A one-dimensional cluster A₂BC with contact forces

The real line holds two bosons A of mass 1, one particle B of mass 5 and a fixed centre C. H = Σpᵢ²/2mᵢ + Σgᵢⱼδ(xᵢ − xⱼ) over six pairs (ħ = 1), where g(AA) = −1, g(AB) = −2, g(AC) = −4 and g(BC) = −4. Is A₂BC stable, and where is the bottom E of its spectrum?

Decimal bounds, including those on the margin of stability, are rounded outwards (lower ones down, upper ones up). Percentages come from the printed bounds.

A pair of reduced mass μ has the cusp exp(−κ|x|), with κ = −μg: κ(AA) = 1 × 1/2 = 1/2, κ(AB) = 2 × 5/6 = 5/3, κ(AC) = 4 × 1 = 4 and κ(BC) = 4 × 5 = 20. So A₂ is bound at −½ × 1/2 × 1 = −1/4, AB is bound at −½ × 5/3 × 2 = −5/3, AC is bound at −½ × 4 × 4 = −8 and BC is bound at −½ × 20 × 4 = −40.

Share each particle's kinetic energy equally among its attractive pairs (three for A, three for B), which then have reduced masses μ(AA) = 3/2, μ(AB) = 5/2, μ(AC) = 3 and μ(BC) = 15. That gives E ≥ −Σμg²/2 = −715/4 = −178.7500.

Barta: E is at least the least Hψ/ψ of any positive ψ. The product ψ of the six cusps cancels every δ, and decays in each gap at the rate a = Σκ of the pairs spanning it. With vᵢ = −∂ᵢ ln ψ/mᵢ, the six orderings up to reflection have
ordering | a | v | Hψ/ψ = −Σ½mv² | probability, rounded to sum to 1
AABC | 37/6, 34/3, 28 | −37/6, −31/6, −10/3, 0 | −1369/72 − 961/72 − 250/9 = −2165/36 | 0.1911
AACB | 37/6, 34/3, 70/3 | −37/6, −31/6, 0, 14/3 | −1369/72 − 961/72 − 490/9 = −3125/36 | 0.2293
ABAC | 37/6, 157/6, 28 | −37/6, −4, −11/6, 0 | −1369/72 − 40 − 121/72 = −2185/36 | 0.0827
ABCA | 37/6, 157/6, 37/6 | −37/6, −4, 0, 37/6 | −1369/72 − 40 − 1369/72 = −2809/36 | 0.3757
ACAB | 37/6, 157/6, 70/3 | −37/6, 0, 17/6, 14/3 | −1369/72 − 289/72 − 490/9 = −2789/36 | 0.0993
BAAC | 70/3, 157/6, 28 | −14/3, −17/6, −11/6, 0 | −490/9 − 289/72 − 121/72 = −2165/36 | 0.0219
The least value, in AACB, proves E ≥ −3125/36 ≥ −86.8056. The probabilities go as 1/Πa, and averaging with their unrounded values gives E ≤ −74.7416.

The v need not be a gradient. Squaring ∂ᵢ + mᵢvᵢ proves E ≥ −max Σ½mv² whenever the separation speeds of two neighbours, before and after their exchange, add up to at least −2g: 2 for AA, 4 for AB, 8 for AC and 8 for BC. The centre C keeps v = 0. The optimum rounds to this, with v reversed and negated in mirror images.
ordering | v | Σ½mv²
AABC | −6.72, −5.72, −3.81, 0 | 75.22865
AACB | −6.07, −5.07, 0, 4.19 | 75.16515
ABAC | −6.72, −4.46, −2.37, 0 | 75.11665
ABCA | −6.22, −4, 0, 5.63 | 75.19265
ACAB | −5.58, 0, 2.93, 4.71 | 75.3209
BAAC | −5.16, −3.42, −2.42, 0 | 75.3404
In ABCA, for instance, AB has 2.22 + 1.78 = 4 with BACA, BC has 4 + 4 = 8 with ACBA and CA has 5.63 + 2.37 = 8 with ABAC. Hence E ≥ −75.3404.

For an upper bound, let the rate in a gap depend freely on the two groups that it separates: a = 6 for A–ABC, 22.8 for B–A₂C, 29.1 for C–A₂B, 11.3 for A₂–BC and 26.3 for AB–AC.
ordering | probability, rounded to sum to 1 | v | Σ½mv² | contacts Σga
AABC | 0.1835 | −6, −5.3, −3.56, 0 | 63.73 | −6 − 22.6 − 116.4 = −145
AACB | 0.2341 | −6, −5.3, 0, 4.56 | 84.03 | −6 − 45.2 − 91.2 = −142.4
ABAC | 0.0788 | −6, −4.06, −2.8, 0 | 63.13 | −12 − 52.6 − 116.4 = −181
ABCA | 0.3823 | −6, −4.06, 0, 6 | 77.21 | −12 − 105.2 − 24 = −141.2
ACAB | 0.1006 | −6, 0, 3.5, 4.56 | 76.11 | −24 − 105.2 − 45.6 = −174.8
BAAC | 0.0207 | −4.56, −3.5, −2.8, 0 | 62.03 | −45.6 − 26.3 − 116.4 = −188.3
The unrounded entries give E ≤ −74.8742, and sums of 3, 8 and 24 such functions, with identical particles told apart and then symmetrized, give −74.9130, −75.0028 and −75.0300 (1.2 s).

Against E ≤ −75.0300, relative gaps are 138% for shared kinetic energy, 16% for Barta and 0.23% for the unrounded v, whose bound is −75.2025 (20 ms). Uncertified, the optimum's multipliers (and the trial state) give probability 0.394 (0.386) to ABCA, 0.248 (0.241) to AACB and 0.165 (0.175) to AABC, the trial state's three likeliest orderings, while ⟨δ⟩ is 3.15 (3.10) for AA, 4.98 (4.91) for AB, 5.56 (5.55) for AC and 20.72 (20.72) for BC.

The same bound on the fragments gives thresholds of at least −56.1005 for A + ABC, −161/4 for A₂ + BC, at least −18.1878 for B + A₂C, −29/3 for AB + AC and at least −4.3849 for C + A₂B. So A₂BC is stable, by at least 18.9295, or about 25% of |E|.